Handy–Bessis bounds for a linear rotor in the potential 30 cos θ + 4 cos²θ, with M = 0

A linear rigid rotor at an angle θ to a field has H = J² + V, with V = 30 cos θ + 4 cos²θ, in units of its rotational constant. Its angular momentum about the field is M = 0, and J is not truncated. Bound the lowest level of this sector, E₀.

Bounds, including derived ones, are rounded outwards (lower ones down, upper ones up). Widths and widening factors come from the printed numbers.

Let z = cos θ, with a prime for d/dz. The lowest state has no node, so μₜ = ∫zᵗψ dz are the moments of a positive measure. For a test function h, (H − E)h = R with
  R = (z² − 1)h″ + 2zh′ + (4z² + 30z − E)h.
At E = E₀, ∫Rψ dz = 0. Taking h = zᵗ gives
  4μₜ₊₂ + 30μₜ₊₁ + [t(t + 1) − E]μₜ − t(t − 1)μₜ₋₂ = 0
With μ₀ = 1, in terms of E and μ₁,
  μ₂ = 0.25E − 7.5μ₁
  μ₃ = −1.875E + 55.75μ₁ + 0.25Eμ₁
  μ₄ = (8 + 219E + E² − 6510μ₁ − 60Eμ₁)/16
  μ₅ = (−120 − 3105E − 30E² + 92346μ₁ + 1322Eμ₁ + 2E²μ₁)/32
  μ₆ = (1640 + 42251E + 649E² + E³ − 1256430μ₁ − 25140Eμ₁ − 90E²μ₁)/64

Their Hankel matrix must be positive, also when weighted by 1 − z². For instance,
  μ₂ − μ₁² = 0.25E − 7.5μ₁ − μ₁² ≥ 0
  μ₂μ₄ − μ₃² = (8E − 6E² + E³ − 240μ₁ + 300Eμ₁ − 30E²μ₁ − 3616μ₁² + 16Eμ₁² − 4E²μ₁²)/64 ≥ 0
Where that fails, some h has R > 0, which the integral above forbids at E₀. At E = −22,
  h = z² + z + 0.47
  h′ = 2z + 1
  h″ = 2
  R = 4z⁴ + 34z³ + 59.88z² + 38.1z + 8.34
R is positive for −1 < z < 1. As h > 0 too, the local energy E + R/h exceeds E, and E₀ > −22 (Barta).
At E = −19.9,
  h = z⁴ + 0.5z³ + 0.7z² + 0.075
  h′ = 4z³ + 1.5z² + 1.4z
  h″ = 12z² + 3z + 1.4
  R = 4z⁶ + 32z⁵ + 57.7z⁴ + 36.95z³ + 6.43z² − 0.75z + 0.0925
R is positive for −1 < z < 1. Also h > 0, so E₀ > −19.9.
At E = −19.4,
  h = −z⁴ + z³ + 0.3z² + 0.7z + 0.09
  h′ = −4z³ + 3z² + 0.6z + 0.7
  h″ = −12z² + 6z + 0.6
  R = −4z⁶ − 26z⁵ − 8.2z⁴ + 43.2z³ + 40.98z² + 11.68z + 1.146
R is positive for −1 < z < 1, with minimum 0.020 at z ≈ −0.815. Here h changes sign at z ≈ −0.132. Kept only where h < 0, so that hR < 0, the test function is a trial state of energy below E, so E₀ < −19.4.
The table has the best bounds found as more moments are used, each with an exactly checked h. Diagonalization guides the search for E. The interval's width is relative to the first excitation energy in this sector, E₁ − E₀ ≈ 13.1.

moments up to | matrix size | E₀ | width | seconds
z² | 2 | [−26.1, 34.4] | 4.6 | 0.03
z⁴ | 3 | [−21.5, −13.1] | 0.64 | 0.03
z⁶ | 4 | [−19.86, −19.49] | 0.028 | 0.02
z⁸ | 5 | [−19.7132, −19.7073] | 4.5×10⁻⁴ | 0.03
z¹⁰ | 6 | [−19.710852, −19.710837] | 1.1×10⁻⁶ | 0.03
z¹² | 7 | [−19.7108443, −19.7108438] | 3.8×10⁻⁸ | 0.04

With moments up to z⁶: leaving out the matrix weighted by 1 − z² widens the interval to [−25.9, −18.9], by a factor of 19.

Let E* be the lowest level for M = 1. With test functions (1 − z²)^(1/2) h,
  R = (z² − 1)h″ + 4zh′ + (4z² + 30z + 2 − E)h
  4μₜ₊₂ + 30μₜ₊₁ + [(t + 1)(t + 2) − E]μₜ − t(t − 1)μₜ₋₂ = 0
  μ₂ = −0.5 + 0.25E − 7.5μ₁
  μ₃ = 3.75 − 1.875E + 54.75μ₁ + 0.25Eμ₁
  μ₄ = (−418 + 211E + E² − 6210μ₁ − 60Eμ₁)/16
At E = −13,
  h = z⁴ + 0.7z² − 0.24z + 0.107
  h′ = 4z³ + 1.4z − 0.24
  h″ = 12z² + 1.4
  R = 4z⁶ + 30z⁵ + 45.8z⁴ + 20.04z³ − 1.272z² − 1.35z + 0.205
R is positive for −1 < z < 1, with minimum 0.016 at z ≈ −0.581. Also h > 0, so E* > −13.
At E = −12.3,
  h = −z⁴ + 2z³ − 0.6z² + 0.9z − 0.07
  h′ = −4z³ + 6z² − 1.2z + 0.9
  h″ = −12z² + 12z − 1.2
  R = −4z⁶ − 22z⁵ + 15.3z⁴ + 50.2z³ + 24.14z² + 2.37z + 0.199
R is positive for −1 < z < 1, with minimum 0.040 at z ≈ −0.678. Here h changes sign at z ≈ 0.0810, so E* < −12.3.
Moments up to z¹² put E* in [−12.7319482, −12.7319479], and E* − E₀ in [6.9788956, 6.9788964].